The best shape of cluster for the infinite-U Hubbard model on the triangular lattice at n = 2/3

Spin-½ electrons move on an infinite two-dimensional lattice, and the operators c are projected so that no site is doubly occupied. The bond vectors, in the lattice basis, are (1,0), (0,1), (1,1). Each site has six bonds.

  H = −Σ_bonds t T_ij,

with T_ij = Σ_σ (c†_iσ c_jσ + h.c.) and n_i = n_i↑ + n_i↓. Here t = 1. There are n = 2/3 electrons per site, and e is the ground-state energy per site.

Which of these clusters of five sites gives the highest lower bound on e? Sites are named by position, so 10 is the site at (1,0).
  (a) 01 02 10 11 22
  (b) 00 01 10 12 21
  (c) 00 01 02 10 12
  (d) 00 01 02 11 22
  (e) 00 01 02 10 11
  (f) 00 01 10 11 22
  (g) 00 01 11 21 22
  (h) 00 01 02 11 12

Bounds are rounded outwards (lower ones down, upper ones up). Gaps come from the printed numbers.

Averaging a ground state over the lattice's symmetries keeps its energy and gives equivalent terms equal means. So if a cluster operator h has the same total coefficient, for each type of term, as one cell of H − μ Σ n_i, then e − (2/3)μ = ⟨h⟩, which is at least the lowest level λ of h over all sectors of particle number and Sᶻ. Each bound has its own best μ, and a cluster's means refer to a mixture of the lowest states of h with the right density. A cell has three bonds, so with the sites numbered as listed, equal weights are:
cluster | bonds | shape | weight of a bond | of a site
(a) | 12 14 34 45 | tree | 3/4 | 1/5
(b) | 12 13 24 35 | path | 3/4 | 1/5
(c) | 12 14 23 25 35 | triangle, two dangling sites | 3/5 | 1/5
(d) | 12 14 23 24 45 | triangle, two dangling sites | 3/5 | 1/5
(e) | 12 14 15 23 25 45 | two triangles, one dangling site | 1/2 | 1/5
(f) | 12 13 14 24 34 45 | two triangles, one dangling site | 1/2 | 1/5
(g) | 12 13 23 34 35 45 | two triangles | 1/2 | 1/5
(h) | 12 14 23 24 25 35 45 | three triangles | 3/7 | 1/5

Upper bounds come from trial states. Uncorrelated sites, filled at random, have energy 0. A Fermi sea with one fixed spin direction on each site (a net spin of 0.33 per site) gives e ≤ −0.7653. Separate strips holding 5/6 of the bonds, in matrix-product states of bond dimension 120, give e ≤ −0.9187. A gap is the distance from a lower bound to −0.9187, relative to the energy 0.9187 gained over the uncorrelated sites.

Each bound is at its best μ. N lists the particle numbers in one optimal mixture, with uncertified probabilities.
cluster | equal weights | optimized weights | gap | N | seconds
(a) | −1.7881 | −1.6795 | 83% | 3 (0.67), 4 (0.33) | <0.1
(b) | −1.7991 | −1.7321 | 89% | 3 (0.67), 4 (0.33) | <0.1
(c) | −1.7526 | −1.6793 | 83% | 3 (0.67), 4 (0.33) | <0.1
(d) | −1.7110 | −1.6371 | 78% | 3 (0.67), 4 (0.33) | <0.1
(e) | −1.6379 | −1.5517 | 69% | 3 (0.67), 4 (0.33) | 0.1
(f) | −1.6121 | −1.4742 | 60% | 3 (0.67), 4 (0.33) | <0.1
(g) | −1.6033 | −1.5249 | 66% | 3 (0.67), 4 (0.33) | <0.1
(h) | −1.4905 | −1.4481 | 58% | 3 (0.67), 4 (0.33) | <0.1

Cluster (h) is best either way. Here a cluster with more bonds always gives the better optimized bound. Reweighting helps (f) most, by 0.1379.

The weights of (b), at μ = 3.46, round to
  h = −2(T_12 + T_13)/2 − (T_24 + T_35)/2 − 1.15 n_1 − 1.73(n_2 + n_3)/2 − 0.58(n_4 + n_5)/2.
With 0, 1, 2, … electrons the lowest levels are about 0.00, −2.48, −3.64, −4.038, −4.039, −3.46. The proved minimum gives e ≥ −4.0393 + 3.46 × 2/3 ≥ −1.7327. A separate certificate, not shown, has less rounded coefficients, and its own minimum over all particle numbers gives −1.7321.

The weights of (f), at μ = 2.55, round to
  h = −0.75(T_12 + T_13)/2 − 0.54 T_14 − 1.25(T_24 + T_34)/2 − 0.46 T_45 − 0.61 n_1 − 0.88(n_2 + n_3)/2 − 1.03 n_4 − 0.03 n_5.
The levels are about 0.00, −2.11, −3.10, −3.175, −3.174, −2.55. The proved minimum gives e ≥ −3.1750 + 2.55 × 2/3 = −1.4750. A separate certificate with less rounded coefficients gives −1.4742.

For (h), at μ = 2.81, h is the sum over rows of the coefficient times the average of the operators.
operators | equal share | mean at equal shares (uncertified) | optimized coefficient, rounded
T_ij, total −3:
  T_12, T_23 | 2/7 | 0.45 | −0.99
  T_14, T_35 | 2/7 | 0.50 | −0.59
  T_24, T_25 | 2/7 | 0.55 | −0.93
  T_45 | 1/7 | 0.47 | −0.49
n_i, total −2.81:
  n_1, n_3 | 2/5 | 0.75 | −0.61
  n_2 | 1/5 | 0.58 | −0.93
  n_4, n_5 | 2/5 | 0.63 | −1.27
The levels are about 0.00, −1.98, −3.08, −3.321, −3.322, −2.81. The proved minimum gives e ≥ −3.3217 + 2.81 × 2/3 ≥ −1.4484. A separate certificate with less rounded coefficients gives −1.4481. Equal weights let ⟨n_1⟩ exceed ⟨n_2⟩ by 0.17, and the optimum brings both to about 0.67.

Two shapes can share H, each adding its own λ. Pairing (h) with (a), (b), (c), (d), (e), (f) or (g) gains nothing at this precision.

Result: −1.4481 ≤ e ≤ −0.9187, a gap of 58%. The lower bound comes from the separate certificate for cluster (h). The best mean-field energy found, −0.7653, is too high by 0.1534 to 0.6828.